One hole at infinite repulsion on a triangle with a tail

Three electrons, at most one to a site, move with the hopping T for each spin, whose one-particle matrix is also called T. For this Hamiltonian H, enclose the lowest eigenvalue E₀, and compare it with the fully polarized states, for
  (a) T = (3c₁†c₂ + c₁†c₃ + c₂†c₃ + c₃†c₄ + h.c.)
  (b) T = (3c₁†c₂ + 3c₁†c₃ + 3c₂†c₃ + c₃†c₄ + h.c.)
  (c) T = (c₁†c₂ + c₁†c₃ + c₂†c₃ + 3c₃†c₄ + h.c.)
  (d) T = (c₁†c₂ + c₁†c₃ + c₂†c₃ + c₃†c₄ + h.c.)

Bounds are rounded outwards (lower ones down, upper ones up). Percentages come from the rounded numbers as printed.

(a) Split a state by the hole's site. Each hop maps one part unitarily onto another, so by Cauchy–Schwarz the energy is at least that of one particle whose amplitudes are the parts' norms, with every hopping negative (Nagaoka). For a positive vector, the least ratio of image to vector bounds that matrix from below. The negative hoppings map (23, 23, 14, 4) to (−83, −83, −50, −14), so E₀ ≥ −83/23 ≥ −3.6087.

Among polarized electrons the hole moves with −T. Here −T already has only negative hoppings, so a polarized state is a ground state. The amplitudes (5, 5, 3, 1) go to (−18, −18, −11, −3), and ⟨H⟩ = −216/60 = −18/5 = −3.6.

Hence −3.6087 ≤ E₀ ≤ −3.6, a gap of 0.24% of the trial energy's depth below the spectrum's mean (at 0). Numerically (uncertified) E₀ ≈ −3.60168, so the lower bound has 81% of the slack.

(b) The negative hoppings map (24, 24, 25, 5) to (−147, −147, −149, −25), so E₀ ≥ −49/8 = −6.125.

Here −T already has only negative hoppings, so a polarized state is a ground state. The amplitudes (5, 5, 5, 1) go to (−30, −30, −31, −5), and ⟨H⟩ = −460/76 = −115/19 ≤ −6.0526.

Hence −6.125 ≤ E₀ ≤ −6.0526, a gap of 1.2% of the trial energy's depth below the spectrum's mean (at 0). Numerically E₀ ≈ −6.0557, so the lower bound has 96% of the slack.

(c) The negative hoppings map (10, 10, 24, 21) to (−34, −34, −83, −72), so E₀ ≥ −83/24 ≥ −3.4584.

Here −T already has only negative hoppings, so a polarized state is a ground state. The amplitudes (3, 3, 7, 6) go to (−10, −10, −24, −21), and ⟨H⟩ = −354/103 ≤ −3.4368.

Hence −3.4584 ≤ E₀ ≤ −3.4368, a gap of 0.63% of the trial energy's depth below the spectrum's mean (at 0). Numerically E₀ ≈ −3.4381, so the lower bound has 94% of the slack.

(d) The negative hoppings map (11, 11, 13, 6) to (−24, −24, −28, −13), so E₀ ≥ −24/11 ≥ −2.1819.

Here −T already has only negative hoppings, so a polarized state is a ground state. The amplitudes (5, 5, 6, 3) go to (−11, −11, −13, −6), and ⟨H⟩ = −206/95 ≤ −2.1684.

Hence −2.1819 ≤ E₀ ≤ −2.1684, a gap of 0.62% of the trial energy's depth below the spectrum's mean (at 0). Numerically E₀ ≈ −2.1701, so the lower bound has 87% of the slack.